Classical Heisenberg spins on the strained honeycomb lattice, with J₁, J₂ and J₄

The infinite strained honeycomb lattice has sites (0,0), (0,2), repeated with periods (1,3) and (−1,3), with metric R² = 4x² + y². Each site has a classical unit vector S in three dimensions, and H = Σ J Sᵢ·Sⱼ, counting each pair once, with couplings labelled by symmetry class.

class | R² | example | pairs per site
1 | 4 | (0,0) to (0,2) | 1/2
2 | 5 | (1,−1) to (0,0) | 1
4 | 16 | (0,0) to (2,0) | 1

Bound the ground-state energy per site, E₀, for (J₁, J₂, J₄) = (−6, 3, 1), (20, −8, 5), (−4, 1, 1) and (6, 4, 1).

Decimal bounds are rounded outwards (lower ones down, upper ones up). Gaps come from the printed bounds.

The Luttinger–Tisza method relaxes |S| = 1 on every site to ⟨|S|²⟩ = 1 on average. The energy is then a quadratic form in Fourier modes, so E₀ ≥ min λ(k), where λ is the lowest eigenvalue of Λ = ½ Σ J e^(ik·r), summed over the separations r from one sublattice to another. Here k·r = ux + vy, and the sublattices are those of (0,0) and (0,2). The nonzero upper entries are
Λ₁₁ = Λ₂₂ = J₄ cos 2u
Λ₁₂ = (1/2)J₁ e^(2iv) + (1/2)J₂(e^(i(u−v)) + e^(i(−u−v)))

Symmetric points of the zone, with some exact eigenvalues, are:
k₁ = (0°, 0°): (2J₄ − J₁ − 2J₂)/2, (J₁ + 2J₂ + 2J₄)/2
k₂ = (0°, 60°): (J₁ − 2J₂ + 2J₄)/2, (2J₂ + 2J₄ − J₁)/2
k₃ = (90°, 30°): (−J₁ − 2J₄)/2, (J₁ − 2J₄)/2

For (−6, 3, 1), in terms of each class's mean C = ⟨Sᵢ·Sⱼ⟩, the energy per site is E = −3C₁ + 3C₂ + C₄ ≥ −7. A squared sum of the spins a, b, c, … of a cluster is never negative, and averaging it over the cluster's symmetry images constrains these means. Brackets give the classes of its pairs. Elaborate squares can do better than simple ones, but are listed only where they match the best bound from λ.
On the triangle a (1,−1), b (0,0), c (2,0) [ab, ac in class 2; bc in 4], L₁ = ⟨|3a + 2b + 2c|²⟩ = 17 + 24C₂ + 8C₄ ≥ 0. So E + 41/8 = (1/8)L₁ + 3(1 − C₁) ≥ 0.
In floating point, λ = 1, −5, −4 at the symmetric points. The least found is −41/8, at k = (41.4°, 60°).
Coplanar spins at azimuth k·r + φ on the site at r (one φ for each sublattice), with k = (−138.6°, 0°), φ = (0°, 0°), all at polar angle 90° (as whenever none is given), have C = (1, −0.75011107, 0.12533323) and E ≤ −5.1249. So −41/8 ≤ E₀ ≤ −5.1249. Relative to the size of the upper bound, the gaps were 37% (bonds) and 0.0020% (squares, at the level of rounding). The lower bound used only ⟨|S|²⟩ = 1, so it holds for every mode. The uniform mode has eigenvalue 1, so at magnetization M, E ≥ −41/8 + (49/8)M², and a field h ≥ 49/4, which adds −hM, saturates the spins.

For (20, −8, 5), E = 10C₁ − 8C₂ + 5C₄ ≥ −23.
On the sites of L₁, L₂ = ⟨|b + c − a|²⟩ = 3 − 4C₂ + 2C₄ ≥ 0. So E + 17 = 2L₂ + 10(1 + C₁) + (1 + C₄) ≥ 0.
Here λ = 3, −13, −15 at the symmetric points. The least found is −83/5, at k = (113.6°, 0°). A grid of N steps along each reciprocal period misses at most B(2π/N)²/8, where B sums bounds on Λ's second derivatives in those phases. With B = 50/3, the grids N = 8, 64, 8192 (refined only where needed, in interval arithmetic) have the least λ = −16.4173, −16.5970, −16.6000, and so prove E₀ ≥ −17.8, −16.618, −16.6001.
Coplanar spins with k = (113.6°, 0°), φ = (0°, 180°) have C = (−1, 0.400349, −0.679441) and E ≤ −16.5999. So −16.6001 ≤ E₀ ≤ −16.5999. The gaps were 39% (bonds), 2.4% (squares) and 0.0012% (Luttinger–Tisza, all from the grid and rounding).

For (−4, 1, 1), E = −2C₁ + C₂ + C₄ ≥ −4.
On the sites of L₁, L₃ = ⟨|a + 2b + 2c|²⟩ = 9 + 8C₂ + 8C₄ ≥ 0. So E + 25/8 = (1/8)L₃ + 2(1 − C₁) ≥ 0.
Here λ = 0, −2, −3 at the symmetric points. The least found is −25/8, at k = (104.5°, 0°).
Coplanar spins with k = (104.5°, 0°), φ = (0°, 0°) have C = (1, −0.2503800, −0.8746197) and E ≤ −3.1249. So −25/8 ≤ E₀ ≤ −3.1249. The gaps were 28% (bonds) and 0.0032% (squares, at the level of rounding).

For (6, 4, 1), E = 3C₁ + 4C₂ + C₄ ≥ −8.
On the sites of L₁, ⟨|2a + b + c|²⟩ = 6 + 8C₂ + 2C₄, so L₄ = 3 + 4C₂ + C₄ ≥ 0. So E + 6 = L₄ + 3(1 + C₁) ≥ 0.
Here λ = −6, 0, −4 at the symmetric points. The least found is −6, at k₁.
Collinear spins with k = (0°, 0°), φ = (0°, 180°) have C = (−1, −1, 1) and E = −6. So E₀ = −6. The gaps were 33% (bonds) and 0 (squares).